Ising model on the hexagonal lattice of chains, with J₁, J₂, J₄, W₁, W₂ and h

The infinite hexagonal lattice of chains consists of the integer points (x, y, z), with metric R² = 3x² + 3xy + 3y² + 2z². Each site has a spin σ = ±1, and H = Σ J σᵢσⱼ + Σ W σᵢσⱼσₖ − Σ h σᵢ, counting each pair once, with couplings labelled by symmetry class. W₁ acts on every image of the equilateral triangle (0,0,0), (1,0,0), (0,1,0) (2 per site). W₂ acts on every image of the right triangle (0,0,0), (1,0,0), (0,0,1) (12 per site).

class | R² | example | pairs per site
1 | 2 | (0,0,0) to (0,0,1) | 1
2 | 3 | (0,0,0) to (1,0,0) | 3
4 | 8 | (0,0,0) to (0,0,2) | 1

Bound the ground-state energy per site, E₀, for (J₁, J₂, J₄, W₁, W₂, h) = (3, 1, −1, 1, 1, 4), (4, 2, −3, −1, −1, 1) and (3, 1, 1, −1, 1, 13).

With spatial averages M = ⟨σ⟩, C = ⟨σᵢσⱼ⟩ and T = ⟨σᵢσⱼσₖ⟩, the energy per site is E = J₁C₁ + 3J₂C₂ + J₄C₄ + 2W₁T₁ + 12W₂T₂ − hM. An inequality that holds in every state of a small cluster can be averaged over all the cluster's symmetry images. That makes it a linear constraint on these moments in any configuration, periodic or not. Below, a, b, c, … are the values on a cluster's sites, in order, and brackets give the classes of their pairs. Each step adds a constraint that the last optimum violates, and minimizes E again. The steps were picked from a wider search, with the final certificate known.

For (3, 1, −1, 1, 1, 4), E = −4M + 3C₁ + 3C₂ − C₄ + 2T₁ + 12T₂. Term by term, E ≥ −25 at the moments (M, C₁, C₂, C₄, T₁, T₂) = (1, −1, −1, 1, −1, −1).
On the pair a (0,0,0), b (0,0,1) [in class 1], L₁ = ⟨(1−a)(1−b)⟩ = 1 − 2M + C₁ ≥ 0. It was −2 at the last optimum; now linear programming gives E ≥ −21 at (0, −1, −1, 1, −1, −1).
On the equilateral triangle a (0,0,0), b (1,0,0), c (0,1,0) [all pairs in class 2], ⟨(a+b+c)²⟩ = 3 + 6C₂ ≥ 1, as the sum is odd, so L₂ = 1 + 3C₂ ≥ 0. It was −2; now E ≥ −19 at (0, −1, −1/3, 1, −1, −1).
On (0,0,0), (1,0,0), (0,0,1) [ac in class 1; abc in T₂], ⟨(1−a)(1+b)(1−c) + (1+a)(1+b)(1+c)⟩ = 2 + 2M + 2C₁ + 2T₂, so L₃ = 1 + M + C₁ + T₂ ≥ 0. It was −1; now E ≥ −55/3 at (1/3, −1/3, −1/3, 1, −1, −1).
On the rectangle a (0,0,0), b (1,0,0), c (0,0,1), d (1,0,1), add these lines, whose means follow the arrows:
  ab + cd → 2C₂
  abc + abd + acd + bcd → 4T₂
Over 2⁴ states the least sum is −2, so L₄ = 1 + C₂ + 2T₂ ≥ 0. It was −4/3; now E ≥ −43/3 at (1/3, −1/3, 1, 1, −1, −1).
On (0,0,0), (1,0,0), (0,1,0), add:
  −(a + b + c) → −3M
  −(ab + ac + bc) → −3C₂
  3abc → 3T₁
Over 2³ states the least sum is −3, so L₅ = 1 − M − C₂ + T₁ ≥ 0. It was −4/3; now E ≥ −35/3 at (1/3, −1/3, 1, 1, 1/3, −1).
On the sites of L₄, add:
  ac + bd → 2C₁
  abc + abd + acd + bcd → 4T₂
Over 2⁴ states the least sum is −2, so L₆ = 1 + C₁ + 2T₂ ≥ 0. It was −4/3; now E ≥ −31/3 at (1/3, −1/3, −1/3, 1, −1, −1/3).
The certificate is E + 31/3 = (4/3)L₁ + (13/3)L₄ + (4/3)L₅ + (5/3)L₆ + (1 − C₄) + (2/3)(1 + T₁), in which no term is negative. From above, a search of periodic cells suggests σ = −1 only where 2x − 2y + 3z ≡ 0, 1 mod 6 (6-site cell). Per cell 4 of 6, 12 of 18 and 0 of 6 pairs are antiparallel, which matches the optimum, so E₀ = −31/3.
Relative to the ordering energy (a uniformly random configuration’s energy minus this one’s), 31/3, the gap went 142%, 103%, 84%, 77%, 39%, 13%, 0, and dropping one constraint reopens it to 13% (L₁), 52% (L₄), 26% (L₅) or 13% (L₆). For general couplings the multipliers are (J₁ + 3J₂ − 6W₂ + h)/3 on L₁, (3J₂ + 12W₂ + h − 2J₁)/3 on L₄, (12W₂ + h − 2J₁ − 6J₂)/3 on L₅, (2J₁ − 3J₂ + 6W₂ − h)/3 on L₆, −J₄ on (1 − C₄) and (2J₁ + 6J₂ + 6W₁ − 12W₂ − h)/3 on (1 + T₁). Varying h alone, the proof holds for 0 ≤ h ≤ 6.

For (4, 2, −3, −1, −1, 1), E = −M + 4C₁ + 6C₂ − 3C₄ − 2T₁ − 12T₂. With L₁ to L₆, E ≥ −23 at (0, −1, −1/3, 1, 1, 1).
On the sites of L₃, ⟨(1−a)(1−b)(1−c) + (1+a)(1−b)(1+c)⟩ = 2 − 2M + 2C₁ − 2T₂, so L₇ = 1 − M + C₁ − T₂ ≥ 0. It was −1; now E ≥ −22 at (−1, −1, −1/3, 1, 1, 1).
On the sites of L₁, L₈ = ⟨(1+a)(1+b)⟩ = 1 + 2M + C₁ ≥ 0. It was −2; now E ≥ −20 at (−1/3, −1/3, −1/3, 1, 1, 1).
On the tetrahedron a (0,0,0), b (1,0,0), c (0,1,0), d (0,0,1), add:
  a + b + c − 2d → M
  −2ad → −2C₁
  ab + ac + bc → 3C₂
  −abc → −T₁
  −2(abd + acd) → −4T₂
Over 2⁴ states the least sum is −3, so L₉ = 3 + M − 2C₁ + 3C₂ − T₁ − 4T₂ ≥ 0. It was −8/3; now E ≥ −268/17 at (−3/17, −11/17, −1/3, 1, 1, 9/17).
On (0,0,0), (1,0,0), (0,1,0) [all pairs in class 2; abc in T₁], L₁₀ = ⟨(1−a)(1−b)(1−c)⟩ = 1 − 3M + 3C₂ − T₁ ≥ 0. It was −8/17; now E ≥ −78/5 at (−1/5, −3/5, −1/3, 1, 3/5, 3/5).
On the sites of L₄, add:
  ac + bd → 2C₁
  −(abc + abd + acd + bcd) → −4T₂
Over 2⁴ states the least sum is −2, so L₁₁ = 1 + C₁ − 2T₂ ≥ 0. It was −4/5; now E ≥ −12 at (−1/3, −1/3, −1/3, 1, 1, 1/3).
The certificate is E + 12 = L₂ + (1/2)L₉ + (1/2)L₁₀ + 5L₁₁ + 3(1 − C₄) + (1 − T₁). Take σ = +1 only where 2x − 2y + 3z ≡ 0, 1 mod 6 (6-site cell). Per cell 4 of 6, 12 of 18 and 0 of 6 pairs are antiparallel, which matches the optimum, so E₀ = −12.
Relative to the ordering energy, 12, the gap went 92%, 83%, 67%, 31%, 30%, 0, and dropping one constraint reopens it to 22% (L₉), 9.5% (L₁₀) or 30% (L₁₁). Dropping just L₂ costs nothing. The simpler choice of σ = −1 only where y + z ≡ 0 mod 2 (2-site cell) has moments (0, −1, −1/3, 1, 0, 0), so the certificate's nonzero terms are L₉ = 4 and 1 − T₁ = 1, and it lies (1/2)·4 + 1 = 3 above the lower bound.

For (3, 1, 1, −1, 1, 13), E = −13M + 3C₁ + 3C₂ + C₄ − 2T₁ + 12T₂. With L₁ to L₁₁, E ≥ −22 at (1, 1, 1, −1, 1, −1).
On (0,0,0), (0,0,2) [in class 4], L₁₂ = ⟨(1−a)(1−b)⟩ = 1 − 2M + C₄ ≥ 0. It was −2; now E ≥ −20 at (1, 1, 1, 1, 1, −1).
On (0,0,0), (1,0,0), (0,0,1) [ab in class 2; abc in T₂], ⟨(1−a)(1+b)(1−c) + (1+a)(1−b)(1−c)⟩ = 2 − 2M − 2C₂ + 2T₂, so L₁₃ = 1 − M − C₂ + T₂ ≥ 0. It was −2; now E ≥ −23/2 at (1/2, 0, 0, 0, −1/2, −1/2).
On a (0,0,0), b (1,0,0), c (0,1,0), d (0,0,1), e (1,0,1), add:
  −(a + b + d + e) → −4M
  2(acd + bce) + abd + abe + ade + bde → 8T₂
Over 2⁵ states the least sum is −4, so L₁₄ = 1 − M + 2T₂ ≥ 0. It was −1/2; now E ≥ −32/3 at (1/3, −1/3, 1/3, −1/3, 1, −1/3).
On a (0,0,−1), b (0,0,0), c (1,0,0), d (0,0,1), add:
  c − (a + b + d) → −2M
  ab + bd → 2C₁
  −bc → −C₂
  ad → C₄
  abc + bcd → 2T₂
Over 2⁴ states the least sum is −2, so L₁₅ = 2 − 2M + 2C₁ − C₂ + C₄ + 2T₂ ≥ 0. It was −2/3; now E ≥ −10 at (1/3, −1/3, 1/3, 1/3, 1, −1/3).
The certificate is E + 10 = L₆ + 2L₁₀ + 2L₁₃ + 3L₁₄ + L₁₅. Take σ = −1 only where 2x − 2y − z ≡ 0, 2 mod 6 (6-site cell). Per cell 4 of 6, 6 of 18 and 2 of 6 pairs are antiparallel, which matches the optimum, so E₀ = −10.
Relative to the ordering energy, 10, the gap went 120%, 100%, 15%, 6.7%, 0, and dropping one constraint reopens it to 27% (L₁₀), 15% (L₁₄) or 6.7% (L₁₅). Dropping just L₆ or L₁₃ costs nothing. For general couplings the multipliers are (2J₁ + 3J₂ − 5J₄ + 18W₁ − 12W₂ + 2h)/6 on L₁, (4J₁ − 3J₂ − 7J₄ − 18W₁ + 12W₂ − 2h)/6 on L₆, −2W₁ on L₁₀, −3J₂ − J₄ − 6W₁ on L₁₃, (6J₂ + 2J₄ + 18W₁ + 12W₂ + h − 2J₁)/3 on L₁₄ and J₄ on L₁₅. Varying h alone, the proof holds for 13 ≤ h ≤ 16.

The searches whose results were kept took 1 s.